An electron in a layer with an electric field and a Neumann wall: local-energy bounds

In effective atomic units, H = −½ d²/dz² + 0.02z acts in the 1D continuum region 0 < z < 6, with ∂ψ/∂z = 0 at z = 0 and ψ = 0 at z = 6. The electric force is 0.02, towards the left wall. Bound E, the second level, from both sides.

Bounds, including intermediate ones, are rounded outwards (lower ones down, upper ones up). Gaps and shortfalls come from the printed numbers.

Since 0.02z ≥ 0, and the second level without it is at least 0.3084, E ≥ 0.3084.

Put z = 6x and write ψ = f(x). On 0 < x < 1,
  Hf = [−25f″ + 216x f]/1800.
The boundary conditions are f′(0) = 0 and f(1) = 0. Any such f with one simple node and a bounded local energy e = Hf/f is the second eigenfunction of H − e, with eigenvalue 0, so E lies between the extremes of e. The node is put at x = 5/16. For e to stay finite, f needs f″(1) = 0 and f″(5/16) = 0.

Degree 5 allows:
  f = (1 − x)(5 − 16x)(50 + 210x − 31x² − 108x³) = 250 − 3765x² + 3471x³ + 1772x⁴ − 1728x⁵,
  f′ = −7530x + 10413x² + 7088x³ − 8640x⁴,
  f″ = −7530 + 20826x + 21264x² − 34560x³,
  1800·Hf = 188250 − 466650x − 531600x² + 50760x³ + 749736x⁴ + 382752x⁵ − 373248x⁶,
  e = (6275 + 10800x + 7560x² − 1116x³ − 3888x⁴)/(15000 + 63000x − 9300x² − 32400x³).
Expand both polynomials in x^j(1 − x)^(4 − j):
j | numerator | denominator | ratio
0 | 6275 | 15000 | 0.418
1 | 35900 | 123000 | 0.292
2 | 77610 | 269700 | 0.288
3 | 71504 | 198000 | 0.361
4 | 19631 | 36300 | 0.541
The denominators are positive, so f has no other zero and e is a weighted mean of the ratios. Rows 2 and 4, rounded outwards, prove 0.287 ≤ E ≤ 0.541.

Degree 6 does better:
  f = (1 − x)(5 − 16x)(225 + 945x + 423x² − 1941x³ + 832x⁴) = 1125 − 14130x² − 3468x³ + 51689x⁴ − 48528x⁵ + 13312x⁶,
  f′ = −28260x − 10404x² + 206756x³ − 242640x⁴ + 79872x⁵,
  f″ = −28260 − 20808x + 620268x² − 970560x³ + 399360x⁴,
  1800·Hf = 706500 + 763200x − 15506700x² + 21211920x³ − 10733088x⁴ + 11164824x⁵ − 10482048x⁶ + 2875392x⁷,
  e = (11775 + 62175x − 34990x² + 7614x³ − 34938x⁴ + 14976x⁵)/(33750 + 141750x + 63450x² − 291150x³ + 124800x⁴).
Expand both polynomials in x^j(1 − x)^(5 − j):
j | numerator | denominator | ratio
0 | 11775 | 33750 | 0.3489
1 | 121050 | 310500 | 0.3899
2 | 331460 | 967950 | 0.3424
3 | 393444 | 1087200 | 0.3619
4 | 182895 | 468600 | 0.3903
5 | 26612 | 72600 | 0.3666
Rows 2 and 4, rounded outwards, prove 0.3424 ≤ E ≤ 0.3904. Subdivision sharpens that to 0.3488 ≤ E ≤ 0.3753, with e least at x = 0.

The next level is Δ ≈ 0.549 higher. Polynomials that share a numerical solution's node, near x = 0.3104, are fitted to flatten e about its energy. Checked exactly, they give:
degree | lower | upper | gap/Δ | seconds
7 | 0.359 | 0.373 | 0.026 | 0.01
9 | 0.36649 | 0.36682 | 6.0e-4 | 0.02
11 | 0.3666515 | 0.3666552 | 6.7e-6 | 0.02
13 | 0.366653296 | 0.366653339 | 7.8e-8 | 0.03

At E ≈ 0.3667 the eigenfunction's series begins 1 − 13.2x² + 1.44x³ + 29.0x⁴ − 7.60x⁵, and f/1125 begins 1 − 12.6x² − 3.08x³ + 45.9x⁴ − 43.1x⁵. The printed f of degree 6 has ⟨z⟩ ≈ 2.958, against 2.951 for the eigenfunction (both uncertified). Its bounds are 0.048 Δ apart, while its mean energy is only 4.8e-5 Δ above E (from unrounded values). With the node held at 5/16, the fit of degree 13 gives only 0.3603 ≤ E ≤ 0.3692, a gap of 0.016 Δ. The comparison bound falls short of the best upper bound by 0.11 Δ (potential's minimum).

Local-energy bounds on the same level with ∂ψ/∂z = −σψ at z = 6:
σ | lower | upper
0 | 0.20350 | 0.20351
0.2 | 0.23632 | 0.23633
2 | 0.32724 | 0.32725
∞ (ψ = 0) | 0.36665 | 0.36666